Intermediate Hamiltonians for a Coulomb centre inside an attractive shell

In the continuum in three dimensions, H = −½∇² + V(r) in atomic units, with V(r) = −1/r − e^(−(r − 3)²). Bound the lowest level E with ℓ = 0 and with ℓ = 1, by splitting off a solvable Coulomb Hamiltonian H₀ and projecting the rest on N functions. Errors, in brackets, are relative to the binding energy.

Bounds are rounded outwards (lower ones down, upper ones up), and the Sturmians' κ and Z in the safe direction. Errors come from the printed numbers.

Write H = H₀ + W with W > 0. By Cauchy–Schwarz, W ≥ Σ|i⟩(B⁻¹)ᵢⱼ⟨j| for any N functions, where Bᵢⱼ = ⟨i|1/W|j⟩. Bazley takes H₀'s lowest eigenstates, so the levels are bounded below by those of an N×N matrix, but capped at the first level of H₀ that is left out. Ritz's upper bound uses ⟨i|W|j⟩ in place of B⁻¹. Integrals and eigenvalues are enclosed in interval arithmetic, and errors are measured from the middle of a validated node count's interval. The tables give that matrix's lowest eigenvalue, the cap, and the resulting bounds.

For ℓ = 0, −0.88349 < E < −0.88348, and the next level is between −0.3599 and −0.3598. The base potential −4.4/r leaves W = 3.4/r − e^(−(r − 3)²). H₀'s levels begin −9.68, −2.42 and −242/225, and its first two reduced radial functions are r e^(−22r/5) and (1 − 11r/5)r e^(−11r/5). In the first, ⟨1/W⟩ ≈ 0.1003477, whose inverse 9.96535 replaces ⟨W⟩ ≈ 14.9584. For N = 2, with normalized functions, B ≈ [[0.1003477, −0.03825253], [−0.03825253, 0.5594951]] and B⁻¹ ≈ [[10.2320, 0.699561], [0.699561, 1.83515]].
N | matrix's lowest | cap | lower | Ritz | lower, next level
1 | 0.285 | −2.42 | −2.42 (174%) | 5.28 (698%) | −2.42 (573%)
2 | −0.9178 | −242/225 | −1.076 (22%) | −0.523 (41%) | −1.076 (199%)
3 | −0.9940 | −0.605 | −0.994 (13%) | −0.841 (4.8%) | −0.605 (68%)
4 | −0.9858 | −0.3872 | −0.986 (12%) | −0.844 (4.5%) | −0.528 (47%)
6 | −0.9840 | −242/1225 | −0.984 (11%) | −0.844 (4.5%) | −0.527 (46%)
The cap sets the lower bound on E at N = 1 and 2.

The deeper base −9.2/r, tuned for N = 6, has the levels −42.32, −10.58 and −1058/225. In its lowest state, ⟨1/W⟩ ≈ 0.01988374, whose inverse 50.2923 replaces ⟨W⟩ ≈ 75.4396. For N = 2, with normalized functions, B ≈ [[0.01988374, −0.007407606], [−0.007407606, 0.07967921]] and B⁻¹ ≈ [[52.0967, 4.84332], [4.84332, 13.0006]].
N | matrix's lowest | cap | lower | Ritz | lower, next level
1 | 7.972 | −10.58 | −10.58 (1100%) | 33.2 (3860%) | −10.6 (2850%)
2 | 0.0171 | −1058/225 | −4.71 (433%) | 0.60 (168%) | −4.71 (1210%)
3 | −0.6280 | −2.645 | −2.65 (200%) | −0.472 (47%) | −2.65 (636%)
4 | −0.88641 | −1.6928 | −1.693 (92%) | −0.813 (8.0%) | −1.70 (372%)
6 | −0.8969 | −1058/1225 | −0.897 (1.5%) | −0.862 (2.4%) | −0.864 (140%)
The cap sets the lower bound on E at N = 1, 2, 3 and 4.

Bound Coulomb states are not complete, but the Sturmians Sₙ, which are r e^(−κr) times Laguerre polynomials orthonormal in the weight 1/r, are. With a base −Z/r, they make H₀ + ½κ² diagonal, with entries κ(n + 1) − Z for n = 0, 1, …. Projecting W on Sₙ/r then proves E ≥ −½κ² if that diagonal plus B⁻¹ is positive, and no omitted entry is negative. Any Z ≥ 4.1 keeps W positive, and Z is taken about as large as the omitted entries allow. The Ritz column uses its own κ, at which −½κ² is its result. For N = 1, κ = 2.2 and Z = 4.4 give the entries −2.2 and 0, and B⁻¹ ≈ 3.38807 lifts the first to 1.2. For N = 2, κ = 1.47 and Z = 4.4 give the entries −2.93, −1.46 and 0.01. Then B ≈ [[0.3051093, −0.04168082], [−0.04168082, 0.4712986]], and the sum [[0.387596, 0.293402], [0.293402, 0.687745]] has determinant 0.18.
N | κ | Z | lower | Sturmian Ritz | time
1 | 2.2 | 4.4 | −2.42 (174%) | −0.649 (27%) | 80 ms
2 | 1.47 | 4.4 | −1.081 (22%) | −0.756 (14%) | 0.2 s
3 | 1.361 | 5.4 | −0.927 (4.9%) | −0.845 (4.4%) | 0.4 s
4 | 1.341 | 6.6 | −0.900 (1.9%) | −0.845 (4.4%) | 0.5 s
6 | 1.3322 | 9.3 | −0.8874 (0.44%) | −0.872 (1.3%) | 0.9 s
From below, six Sturmians beat the best result with six bound states.

For ℓ = 1, −0.68453 < E < −0.68452, and the next level is between −0.08149 and −0.08148. With the base −4.4/r, H₀'s levels begin −2.42, −242/225 and −0.605, and its first two reduced radial functions are r²e^(−11r/5) and (1 − 11r/15)r²e^(−22r/15). In the first, ⟨1/W⟩ ≈ 0.413186, whose inverse 2.42022 replaces ⟨W⟩ ≈ 3.65288. For N = 2, with normalized functions, B ≈ [[0.413186, −0.478682], [−0.478682, 3.26261]] and B⁻¹ ≈ [[2.91583, 0.427804], [0.427804, 0.369269]].
N | matrix's lowest | cap | lower | Ritz | lower, next level
1 | 0.0002 | −242/225 | −1.076 (57%) | 1.24 (281%) | −1.076 (1220%)
2 | −0.8430 | −0.605 | −0.843 (23%) | −0.604 (12%) | −0.605 (642%)
3 | −0.8427 | −0.3872 | −0.843 (23%) | −0.611 (11%) | −0.388 (376%)
4 | −0.8422 | −121/450 | −0.843 (23%) | −0.617 (9.9%) | −0.269 (230%)
6 | −0.8402 | −0.15125 | −0.841 (23%) | −0.624 (8.8%) | −0.1513 (86%)
The cap sets the lower bound on E at N = 1.

The deeper base −9.2/r, tuned for N = 6, has the levels −10.58, −1058/225 and −2.645. In its lowest state, ⟨1/W⟩ ≈ 0.0663534, whose inverse 15.0708 replaces ⟨W⟩ ≈ 18.8550. For N = 2, with normalized functions, B ≈ [[0.0663534, −0.0238916], [−0.0238916, 0.175388]] and B⁻¹ ≈ [[15.8481, 2.15886], [2.15886, 5.99573]].
N | matrix's lowest | cap | lower | Ritz | lower, next level
1 | 4.491 | −1058/225 | −4.71 (588%) | 8.28 (1310%) | −4.71 (5680%)
2 | 0.347 | −2.645 | −2.65 (287%) | 0.70 (202%) | −2.65 (3150%)
3 | −0.6309 | −1.6928 | −1.70 (148%) | −0.478 (30%) | −1.70 (1990%)
4 | −0.68567 | −529/450 | −1.176 (72%) | −0.645 (5.8%) | −1.18 (1350%)
6 | −0.68967 | −0.66125 | −0.6897 (0.76%) | −0.671 (2.0%) | −0.662 (712%)
The cap sets the lower bound on E at N = 1, 2, 3 and 4.

With Sturmians, the entries are κ(n + 2) − Z. For N = 1, κ = 1.47 and Z = 4.4 give the entries −1.46 and 0.01, and B⁻¹ ≈ 2.50123 lifts the first to 1.0. For N = 2, κ = 1.238 and Z = 4.94 give the entries −2.464, −1.226 and 0.012. Then B ≈ [[0.3474355, −0.1370578], [−0.1370578, 0.4934689]], and the sum [[0.768390, 0.897776], [0.897776, 1.04982]] has determinant 0.00067.
N | κ | Z | lower | Sturmian Ritz | time
1 | 1.47 | 4.4 | −1.081 (58%) | −0.470 (31%) | 0.1 s
2 | 1.238 | 4.94 | −0.767 (12%) | −0.612 (11%) | 0.3 s
3 | 1.199 | 5.9 | −0.719 (5.0%) | −0.619 (9.6%) | 0.6 s
4 | 1.184 | 7.1 | −0.701 (2.4%) | −0.653 (4.6%) | 0.8 s
6 | 1.1744 | 9.3 | −0.6897 (0.76%) | −0.667 (2.6%) | 1.3 s
From below, these Sturmians don't beat the best result with six bound states.